Error bounds on the occupation of 5a₁ in germane

Germane, GeH₄, is a regular tetrahedron with twofold axes x, y and z. It has Ge–H = 1.54 Å. Ĥ is the Coulomb Hamiltonian of 8 electrons (28 more are frozen) in 8 orbitals: 4a₁² 4t₂⁶ of Hartree–Fock (RHF) in cc-pVDZ, and the 4 virtual combinations closest to the STO-3G space. Its rounded integrals define a finite-basis problem, not the continuum one. Energies are in mEh, with totals counted from E(RHF) = −2077.643 Eh. The Fock levels are 4a₁ −738 (59% on Ge), 4t₂ −471 (60% on H), 5a₁ 384 (60% on H) and 5t₂ 431 (61% on Ge). Percentages are uncertified weights of orbitals on sets of like atoms and, below, of vectors in excitations i → a of the RHF determinant (only the largest are listed).

ψ is the lowest of 468 ¹A states (in D₂), and A is the occupation of 5a₁, the number of electrons in that orbital. Operators are projected on these states. Atomic orbitals are the valence STO-3G functions, projected on the active orbitals and Löwdin-orthogonalized. Enclose ⟨A⟩ in ψ from the means E, a and standard deviations σ, Δ of Ĥ, A in trial states φ: the normalized Møller–Plesset wavefunctions through a given order. A sharp floor under the second level may be used. Bounds are rounded outwards. Widths are taken from the printed bounds; other table entries, intermediate steps and diagnostics use unrounded values.

As an exception, ratios quoted in the text come from the printed numbers. Bounds on sin θ are rounded up, and the worst-case cos θ down.

The one-electron matrix of A has the rounded eigenvalues 0 (×7), 1. Filling the unrounded ones from either end with 4 pairs gives A₋ = 0 ≤ A ≤ A₊ = 2. The determinant is an eigenstate of A, with Δ = 0, and its σ² = 254² is 37% 4t₂² → 5t₂², 22% 4a₁ 4t₂ → 5a₁ 5t₂ and 19% 4t₂² → 5a₁ 5t₂. The second ¹A level (87% 4t₂ → 5t₂), rounded down, is β = 531. A verified Cholesky factorization of Ĥ − β plus a rank-one term proves that only ψ lies below it (this step needs the whole matrix, and is not timed below).

Write ψ = φ cos θ + χ sin θ, with χ ⊥ φ. Any admixture of levels above β adds to the spread of φ's energy, so (Temple, Eckart) tan θ ≤ σ/(β − E), which for order 1 is 96.11/(531 + 45.6): at worst, sin θ = 0.1645 and cos θ = 0.9863. If B ⪰ 0 has mean b in φ, Cauchy–Schwarz gives ⟨B⟩ ≥ ⟨ψ|B|φ⟩²/b ≥ (b cos θ − Δ sin θ)²/b for a positive bracket (Weinhold). Here a = 0.013 and Δ = 0.1338. For B = A the bracket is 0.013×0.9863 − 0.1338×0.1645 = −0.009, which adds nothing to A₋. For B = 2 − A the bracket is 1.987×0.9863 − 0.1338×0.1645 = 1.938, so ⟨A⟩ ≤ 2 − 1.938²/1.987 ≈ 0.11.

The same steps for each trial state, with the milliseconds taken to find it, give:
φ | dimension | ms | E | σ | a | Δ | sin θ ≤ | lower | upper
RHF | 1 | <0.1 | 0.0 | 254 | 0.000 | 0 | 0.432 | A₋ | 0.38
order 1 | 45 | 0.2 | −45.6 | 96.1 | 0.013 | 0.134 | 0.165 | A₋ | 0.11
order 2 | 319 | 0.4 | −52.1 | 42.9 | 0.023 | 0.179 | 0.0734 | 0.004 | 0.061
order 3 | 463 | 0.4 | −53.2 | 20.3 | 0.028 | 0.197 | 0.0347 | 0.016 | 0.045
order 4 | 468 | 0.5 | −53.4 | 9.69 | 0.030 | 0.204 | 0.0166 | 0.024 | 0.038
order 6 | 468 | 0.7 | −53.5 | 2.20 | 0.0316 | 0.208 | 0.00377 | 0.0300 | 0.0332
order 8 | 468 | 0.9 | −53.5 | 0.495 | 0.03171 | 0.209 | 0.000847 | 0.03135 | 0.03207

The width at order 8 is 2.3% of 0.0317, the distance from RHF's 0 to the uncertified true 0.0317.

Diagonalization (uncertified) gives E₀ = −53.51 and ⟨A⟩ = 0.031729, and locates the slack. For some of the trial states, the table compares the bound on sin θ that an exact E₀ would allow with the true value, and then shows what the error χ is made of and how much it changes ⟨A⟩:
φ | E − E₀ | Eckart's √((E − E₀)/(β − E₀)) | true sin θ | χ | cosine of χ and (A − a)φ | linear term, sin 2θ ⟨χ, Aφ⟩ | ⟨A⟩ − a
order 1 | 7.9 | 0.12 | 0.084 | 84% doubles | 0.63 | 0.014 | 0.019
order 2 | 1.5 | 0.050 | 0.035 | 69% doubles | 0.59 | 0.0075 | 0.0084
order 3 | 0.29 | 0.023 | 0.015 | 55% doubles | 0.53 | 0.0032 | 0.0034
order 4 | 0.062 | 0.011 | 0.0069 | 45% doubles | 0.46 | 0.0013 | 0.0013
order 6 | 0.0029 | 0.0023 | 0.0014 | 37% quadruples | 0.29 | 0.00017 | 0.00017

At order 2, the bound on sin θ is 2.1 times the truth: it allows for an error only 585 above E₀, while the root-mean-square excitation is 1220.

With order 8's sin θ ≤ 0.000847, other observables are bounded too:
observable | range | RHF | a | Δ | lower | upper
number of promoted electrons, the total occupation of the orbitals that RHF leaves empty | [0, 8] | 0 | 0.0904 | 0.423 | 0.0896 | 0.0912
Ge–H spin correlation, the scalar product of the valence spins on the two atoms, averaged over the 4 such bonds | [−1.5, 0] | −0.3588 | −0.4464 | 0.367 | −0.4471 | −0.4458

Varying Ge–H, with new orbitals, order 8 gives:
Ge–H | β − E | σ | sin θ ≤ | range | a | Δ | lower | upper
1.30 Å | 710 | 0.253 | 0.000357 | [0, 2] | 0.01555 | 0.144 | 0.01544 | 0.01566
1.54 Å | 585 | 0.495 | 0.000847 | [0, 2] | 0.03171 | 0.209 | 0.03135 | 0.03207
1.80 Å | 444 | 1.02 | 0.00229 | [0, 2] | 0.0662 | 0.303 | 0.0647 | 0.0676
2.10 Å | 287 | 2.08 | 0.00723 | [0, 2] | 0.146 | 0.446 | 0.139 | 0.153
2.50 Å | 147 | 4.45 | 0.0303 | [0, 2] | 0.337 | 0.642 | 0.299 | 0.378

So ⟨A⟩ rises at each step from 1.30 Å to 2.50 Å.